Is there a gap in a qubit chain with the moves 011 ↔ 111 and 101 ↔ 110?

Each site of an infinite chain has the states |0⟩, |1⟩, and H = Σhᵢ, where hᵢ acts on 3 consecutive sites as P₁ + P₂, with orthogonal projectors on
P₁: |011⟩ − |111⟩
P₂: |101⟩ + |110⟩
Bound Δ, the infimum of the positive spectrum over all finite defects and domain walls between zero-energy states.

All bounds are rounded outwards (lower ones down, upper ones up). The percentage width comes from the printed bounds, as does the percentage after “at least”, which is rounded down.

Up to period 3, the repeating patterns on which no term acts are 0 and 001.

Upper bounds. H maps a finite defect in such patterns only to other shapes and positions of it, and any positive level among these is at least Δ (z is the Bloch phase per step, tried at ±1). A search of hundreds of defects for low levels gave this example:
- …000 11111001 000… reaches more than 1000 shapes. Keeping 3, 10, 40, 200, 1000 of them, always adding the narrowest neighbour (widths up to 8, 8, 8, 9, 12), and minimizing ⟨H²⟩/⟨H⟩, which ignores zero modes, gives Δ ≤ 1.60, 0.194, 0.0800, 0.07441, 0.07416, the last at z = 1.

On 4 sites, h₁+h₂ splits the strings on which it acts into connected classes:
0011 0101 0110 0111 1011 1101 1110 1111: [[1,0,0,−1,0,0,0,0], [0,1,1,0,0,0,0,0], [0,1,2,0,0,0,−1,0], [−1,0,0,2,0,0,0,−1], [0,0,0,0,2,1,0,−1], [0,0,0,0,1,2,1,0], [0,0,−1,0,0,1,2,0], [0,0,0,−1,−1,0,0,2]]/2, characteristic polynomial x(x − 1)(2x² − 4x + 1)(8x⁴ − 32x³ + 40x² − 16x + 1), eigenvalues 0, 0.0761, (2 − √2)/2, 0.617, 1, …
1010 1100: [[1,1], [1,1]]/2, eigenvalues 0, 1

On 5 sites, h₁+h₂+h₃ has these classes:
the 21 strings connected to 00011: eigenvalues 0.0153, 0.0610, 0.101, 0.125, …
10100 11000: [[1,1], [1,1]]/2, eigenvalues 0, 1

Lower bounds. Let εₘ be the least nonzero level of m consecutive terms with open ends. Terms more than 2 apart commute, so their products are ≥ 0, and ‖h‖ ≤ 1. Squaring the block and adding its translates, as Knabe did, then gives Δ ≥ (mεₘ − 2²)/(m − 2), which no length below makes positive. More flexibly, a semidefinite program makes Σᵢⱼhᵢhⱼ/(m − |i − j|) − γΣhᵢ/m + Y⊗1 − 1⊗Y ≥ 0 on the block, where Y acts on the excited states of m − 1 terms, within each class of strings that they connect. Over all translates Y cancels and only distant products are missing, so H² ≥ γH and Δ ≥ γ.
m | largest matrix | εₘ ≥ | in the class of | unknowns in Y | γ | seconds
3 | 21 | 0.0152 | 00011 | 29 | fails (≈ −0.70) | 0.02
4 | 47 | 0.0176 | 000011 | 232 | 0.0137 | 0.07
5 | 103 | 0.0176 | 0000011 | 1130 | 0.0708 | 0.9
6 | 220 | 0.0176 | 00000011 | 5359 | 0.07390 | 33
7 | 459 | 0.0176 | 000000011 | – | not run | 0.1

What mattered at m = 5. Each version of that inequality is limited by a worst block state (uncertified), whose products at distance 0, 1, … add up to about the best γ, in units of its energy. With Y = 0 it has 47, 14, 39, <1, ≈0% of its energy on successive terms, whereas Y forces equal shares.
version | % of its energy in the leading parts of h | products by distance | γ
Y = 0 | P₂: 95, P₁: 5 | 1.000, −0.372, −0.941, 0.0003, ≈0 | none
no products beyond distance 2 | P₂: 51, P₁: 49 | 1.000, −0.589, −0.532 | none
full | P₁: 70, P₂: 30 | 1.0000, −0.9252, −0.0434, 0.0353, 0.0041 | 0.0708

So 0.07390 ≤ Δ ≤ 0.07416, a width of 0.35% of the upper bound. The level ε₇ ≤ 0.0177, with 19, 52, 27, 2, <1, ≈0, ≈0% of its energy on successive terms, lies at least 76% below Δ: the ends put it inside the bulk gap.